Low levels of the logarithmic potential for strangeonium, bounded by tangent power laws

In the continuum in three dimensions, H = −2∇² + V(r), in GeV and GeV⁻¹, for two quarks of mass 0.5, with V(r) = 0.75 ln r. A level (n,ℓ) has n radial nodes and angular momentum ℓ. Bound (0,0), (0,1), (0,2), (1,1), (0,3), (1,2), (0,4), (1,3) and (3,0), with errors relative to each level's kinetic energy.

Bounds are rounded outwards (lower ones down, upper ones up). Errors and gaps come from the printed numbers.

Here V′ = 0.75/r is positive, and V″ = −0.75/r². If V is a convex function of h(r), each tangent c + a h lies below V and bounds every level from below, by min–max. Concavity gives upper bounds. Any contact radius t is valid. The tables round the best t, and give the tangent's a and c, the level in the potential a h, and the bound that results. Errors are measured from the middle of the node count's intervals, in the last table.

For h = −1/r, rV″ + 2V′ = 0.75/r is positive, so V is convex in h. Then a = 0.75t and c = 0.75(1 + ln(t)). The Coulomb levels give E ≥ c − 0.125a²/N², with N = n + ℓ + 1. This is best where t³V′ = 0.75t² equals 4N².
level | N | t | a | c | level of a h | lower | error
(0,0) | 1 | 2.3 | 1.725 | 1.3747 | −0.3720 | 1.002 | 40%
(0,1) | 2 | 4.6 | 3.450 | 1.8945 | −0.3720 | 1.522 | 20%
(0,2) | 3 | 6.9 | 5.175 | 2.1986 | −0.3720 | 1.826 | 14%
(1,1) | 3 | 6.9 | 5.175 | 2.1986 | −0.3720 | 1.826 | 41%
(0,3) | 4 | 9.2 | 6.900 | 2.4144 | −0.3720 | 2.042 | 10%
(1,2) | 4 | 9.2 | 6.900 | 2.4144 | −0.3720 | 2.042 | 31%
(0,4) | 5 | 11.5 | 8.625 | 2.5818 | −0.3720 | 2.209 | 8.4%
(1,3) | 5 | 11.5 | 8.625 | 2.5818 | −0.3720 | 2.209 | 25%
(3,0) | 4 | 9.2 | 6.900 | 2.4144 | −0.3720 | 2.042 | 73%

For h = r², rV″ − V′ = −1.5/r is negative, so V is concave in h. Then a = 0.375/t² and c = 0.75 ln(t) − 0.375. The oscillator gives E ≤ c + M√(2a), with M = 4n + 2ℓ + 3. This is best where t³V′ = 0.75t² equals M².
level | M | t | a | c | level of a h | upper | error
(0,0) | 3 | 3.5 | 0.03061 | 0.5646 | 0.7423 | 1.307 | 42%
(0,1) | 5 | 5.8 | 0.011147 | 0.9434 | 0.7466 | 1.690 | 24%
(0,2) | 7 | 8.1 | 0.005716 | 1.1939 | 0.7484 | 1.943 | 17%
(1,1) | 9 | 10.4 | 0.003467 | 1.3814 | 0.7494 | 2.131 | 40%
(0,3) | 9 | 10.4 | 0.003467 | 1.3814 | 0.7494 | 2.131 | 13%
(1,2) | 11 | 12.7 | 0.002325 | 1.5312 | 0.7501 | 2.282 | 33%
(0,4) | 11 | 12.7 | 0.002325 | 1.5312 | 0.7501 | 2.282 | 11%
(1,3) | 13 | 15 | 0.001667 | 1.6560 | 0.7506 | 2.407 | 28%
(3,0) | 15 | 17.3 | 0.001253 | 1.7630 | 0.7509 | 2.514 | 53%

For h = −1/√r, rV″ + 3V′/2 = 0.375/r is positive, so V is convex in h. Then a = 1.5√t and c = 0.75(2 + ln(t)). By scaling, E ≥ c + 2ε(0.5a)^(4/3), where ε is a node-count bound for −∇² − 1/√r.
level | ε | t | a | c | level of a h | lower | error
(0,0) | −0.43805 | 2.6 | 2.4187 | 2.2166 | −1.1288 | 1.087 | 17%
(0,1) | −0.28662 | 4.9 | 3.3204 | 2.6919 | −1.1269 | 1.565 | 9.0%
(0,2) | −0.22151 | 7.2 | 4.0249 | 2.98056 | −1.12562 | 1.854 | 6.3%
(1,1) | −0.20981 | 7.8 | 4.18927 | 3.04059 | −1.12461 | 1.915 | 18%
(0,3) | −0.18401 | 9.5 | 4.6233 | 3.1885 | −1.1249 | 2.063 | 4.8%
(1,2) | −0.17682 | 10.1 | 4.7671 | 3.2344 | −1.1260 | 2.108 | 13%
(0,4) | −0.15918 | 11.8 | 5.1527 | 3.3511 | −1.1244 | 2.226 | 3.9%
(1,3) | −0.15424 | 12.4 | 5.2820 | 3.3883 | −1.1261 | 2.262 | 11%
(3,0) | −0.16171 | 11.5 | 5.08675 | 3.33176 | −1.12283 | 2.208 | 28%

For h = √r, rV″ + V′/2 = −0.375/r is negative, so V is concave in h. Then a = 1.5/√t and c = 0.75(ln(t) − 2). By scaling, E ≤ c + 2ε(0.5a)^(4/5), where ε is a node-count bound for −∇² + √r.
level | ε | t | a | c | level of a h | upper | error
(0,0) | 1.8334 | 3 | 0.86603 | −0.6760 | 1.8771 | 1.202 | 14%
(0,1) | 2.3005 | 5.3 | 0.65156 | −0.2492 | 1.8758 | 1.627 | 7.6%
(0,2) | 2.6576 | 7.6 | 0.544107 | 0.0211 | 1.8760 | 1.898 | 5.4%
(1,1) | 2.8544 | 9.1 | 0.49725 | 0.1562 | 1.8749 | 2.032 | 14%
(0,3) | 2.9545 | 9.9 | 0.47673 | 0.2194 | 1.8763 | 2.096 | 4.0%
(1,2) | 3.1204 | 11.4 | 0.444262 | 0.3252 | 1.8730 | 2.199 | 11%
(0,4) | 3.2124 | 12.2 | 0.42945 | 0.3761 | 1.8766 | 2.253 | 3.3%
(1,3) | 3.3576 | 13.7 | 0.40526 | 0.4630 | 1.8725 | 2.336 | 8.9%
(3,0) | 3.4522 | 14.6 | 0.39257 | 0.5108 | 1.8769 | 2.388 | 20%

A validated node count gives the true levels. They are shown with the gap between the best bounds above and the uncertified kinetic energy and mean radius:
level | E between | envelope gap | ⟨T⟩ | ⟨r⟩
(0,0) | 1.1510 and 1.1511 | 31% | 0.375 | 3.21
(0,1) | 1.5986 and 1.5987 | 17% | 0.375 | 5.51
(0,2) | 1.8777 and 1.8778 | 12% | 0.375 | 7.82
(1,1) | 1.9810 and 1.9811 | 31% | 0.375 | 9.58
(0,3) | 2.0809 and 2.0810 | 8.8% | 0.375 | 10.1
(1,2) | 2.1583 and 2.1584 | 24% | 0.375 | 11.9
(0,4) | 2.2406 and 2.2407 | 7.2% | 0.375 | 12.4
(1,3) | 2.3026 and 2.3027 | 20% | 0.375 | 14.2
(3,0) | 2.3145 and 2.3146 | 48% | 0.375 | 15.4

Of the eight steps between these levels in order of energy, the envelopes prove (0,0) < (0,1), (0,1) < (0,2), (0,2) < (1,1), (1,1) < (0,3), (0,3) < (1,2), (1,2) < (0,4) and (0,4) < (1,3). Convexity in −1/r itself (Baumgartner–Grosse–Martin) puts (1,1) above (0,2), (1,2) above (0,3) and (1,3) above (0,4), in fact by 0.10, 0.077 and 0.062. Concavity in r² puts (1,1) below (0,3) and (1,2) below (0,4), in fact by 0.10 and 0.082.